Bose–Hubbard model on the square tube at fixed chemical potential: moment bootstrap

Each site of the infinite square tube (four legs, joined by a ring of rungs at every step) holds any number of bosons, n = b†b. A site has 2 leg bonds and 2 rung bonds.
H = −Σ_leg (b_i†b_j + h.c.) − Σ_rung (b_i†b_j + h.c.) + 2 Σ n_i(n_i − 1) + ½ Σ n_i.
Bound e, the lowest energy per site over all particle numbers.

Bounds and proved ranges are rounded outwards (lower ends down, upper ends up). Gaps come from the rounded bounds.

For a first lower bound, dropping (b_i − b_j)†(b_i − b_j) ≥ 0 from every bond leaves 2n(n − 1) − (7/2)n on each site. For n = 0, 1, 2, … this convex function starts 0, −7/2, −3, 3/2, so e ≥ −7/2.

Trial states give the upper bounds −2.025 from a mean-field product with ⟨n⟩ = 1.10 and |⟨b⟩| = 1.01; −2.054 from a product of clusters of 4 sites; −2.076, −2.093, −2.106 and −2.108 from matrix-product states of bond dimension 2, 4, 8 and 12.

The bootstrap works with the moments of a large periodic lattice's ground state, which stays a ground state when averaged over the space group, complex conjugation and the global phase. Let 1 be a neighbour of site 0 across a leg bond and 2 be a neighbour across a rung bond, and average over the choices. Then
e = ½⟨n⟩ + 2⟨b†²b²⟩ − 2⟨b₀†b₁⟩ − 2⟨b₀†b₂⟩.
Minimizing this under constraints that the ground state obeys gives a lower bound. For any operators O, the matrix ⟨O†O′⟩ is positive (positivity), and ⟨[H, O]⟩ = 0 (stationarity). As no O can lower the energy, the matrix G(O, O′) = ½⟨O†[H, O′] + O′†[H, O]⟩ is positive too (stability). For example,
G(b, b) = −½⟨n⟩ − 4⟨b†²b²⟩ + 2⟨b₀†b₁⟩ + 2⟨b₀†b₂⟩
G(b†, b†) = 1/2 + (17/2)⟨n⟩ + 4⟨b†²b²⟩ − 2⟨b₀†b₁⟩ − 2⟨b₀†b₂⟩
G(n, n) = 2⟨b₀†b₁⟩ + 2⟨b₀†b₂⟩
G(b², b²) = −5⟨b†²b²⟩ − 8⟨b†³b³⟩ + 4⟨b₀†²b₀b₁⟩ + 4⟨b₀†²b₀b₂⟩
G(b†b², b†b²) = −(9/2)⟨b†²b²⟩ − (25/2)⟨b†³b³⟩ − 4⟨b†⁴b⁴⟩ + 4⟨b₀†²b₀b₁⟩ + 4⟨b₀†²b₀b₂⟩ + 2⟨b₀†³b₀²b₁⟩ + 2⟨b₀†³b₀²b₂⟩
G(b†², b†²) = 10 + 68⟨n⟩ + 53⟨b†²b²⟩ + 8⟨b†³b³⟩ − 8⟨b₀†b₁⟩ − 8⟨b₀†b₂⟩ − 4⟨b₀†²b₀b₁⟩ − 4⟨b₀†²b₀b₂⟩
G(b, b†b²) = −(9/2)⟨b†²b²⟩ − 4⟨b†³b³⟩ + 2⟨b₀†²b₀b₁⟩ + 2⟨b₀†²b₀b₂⟩

The first rung is positivity for the operators 1, b₀², b₀³, and b, b† and n on site 0 and its 4 neighbours. Later rungs add stationarity and stability, which grow with the moments in use, and these groups of operators with their adjoints (not counting any that the first rung has):
hops (8 operators): b_i†b_j, n_j on bonds at site 0
far (46 operators): b within four steps
two-step (26 operators): b_i†b_k for two-step paths that contain site 0
cubics (42 operators): b_i, n_i b_i, n_i b_j, b_i†b_j² on the hops' bonds
pairs (17 operators): b_i², b_i b_j there
quartics (25 operators): b_i†²b_i², b_i†²b_i b_j, n_i n_j there
integers: ⟨O†(n₀ − m)(n₀ − m − 1)O′⟩ is positive, for m = 0…3 and O of degree 2 or less
Each dual certificate is checked in interval arithmetic. Its residual is controlled by a priori bounds ⟨b†ᵏbᵏ⟩ ≤ 1.9, 1.9, 2.7, 4.2, … for k = 1, 2, …, which follow from G(bᵏ, bᵏ) ≥ 0.

Each row keeps the earlier constraints. Where there was a choice, the first column shows the gap that each candidate would leave, and the best was taken. Gaps to −2.108 are relative to the size of the best trial state's hopping energy, which is 4.12.
gap if added | added | moments | largest matrix | e ≥ | gap | seconds (other candidates excluded)
– | first rung | 13 | 6 | −3.782 | 41% | 0.02
– | stationarity and stability | 21 | 6 | −3.782 | 41% | 0.02
hops 7.9%, far 41%, two-step 18%, cubics 9.7%, pairs 41%, quartics 33%, integers 34% | hops | 95 | 14 | −2.433 | 7.9% | 0.04
far 7.8%, two-step 5.3%, cubics 4.8%, pairs 6.5%, quartics 4.6%, integers 7.9% | quartics | 224 | 39 | −2.298 | 4.6% | 0.1
far 4.5%, two-step 2.5%, cubics 4.0%, pairs 4.6%, integers 4.4% | two-step | 450 | 65 | −2.211 | 2.5% | 0.4
far 2.1%, cubics 2.2%, pairs 2.4%, integers 2.5% | far | 480 | 65 | −2.196 | 2.1% | 0.6
cubics 1.3%, pairs 2.1%, integers 2.1% | cubics | 1072 | 65 | −2.161 | 1.3% | 3
pairs 1.3%, integers 1.3% | integers | 1092 | 65 | −2.160 | 1.3% | 5
– | pairs | 1092 | 65 | −2.160 | 1.3% | 5
The last rung has 134 stationarity equations. Its gap is 4.1% without stability, 3.1%* without quartics, 2.2% without far, 2.1% without two-step, 2.1% without cubics, 1.8% without hops and still 1.3% without any one of stationarity, integers or pairs. An asterisk means that the solver stalled short of the optimum, and the entry is the best that was certified with those constraints or some of them.

Some optimal moments of the first and last rungs follow. They are uncertified, and quantities at an optimum use their unrounded values. Extremizing a moment on the last rung, with the energy held below the best trial state's, proves a range for it. A dash marks a first-rung moment that isn't in e, or a range that wasn't calculated.
moment | first rung | last rung | proved range
⟨n⟩ | 1.37 | 1.12 | 1.06 to 1.19
⟨b†²b²⟩ | 0.52 | 0.72 | 0.62 to 0.82
⟨b₀†b₁⟩ | 1.37 | 1.04 | 0.95 to 1.10
⟨b₀†b₂⟩ | 1.375 | 1.040 | –
⟨n₀n₁⟩ | – | 1.180 | –
⟨b†³b³⟩ | – | 0.257 | –
At the last optimum, G(b, b†b²)² ≤ G(b, b) G(b†b², b†b²) reads 0.772² ≤ 0.724 × 1.94. The density is strictly between 1 and 2, which excludes a Mott insulator of integer filling. Maximizing e under the same constraints, with no trial state, gives e ≤ −0.126. In all, −2.160 ≤ e ≤ −2.108. Fitted to the last rung's moments, the operator A ≈ b₀ + 0.47n₀b₀ − 0.37 Σ_leg b_j − 0.29 Σ_rung b_j + 0.023n₀ Σ_leg b_j + 0.011n₀ Σ_rung b_j − 0.06 Σ_leg n_j b_j − 0.026 Σ_rung n_j b_j has ⟨A†A⟩ = 0.0011 before rounding, against 1.1 for its first term alone, so its square is a nearly tight constraint.

With stationarity, stability, hops, quartics and two-step added, at other chemical potentials:
coefficient of Σ n | e ≥ | trial state's e | ⟨n⟩
5/2 | −0.500 | −0.435 | 0.37 to 0.68
3/2 | −1.218 | −1.128 | 0.63 to 0.97
−1/2 | −3.48 | −3.36 | 1.14 to 1.52
−3/2 | −5.02 | −4.87 | 1.40 to 1.78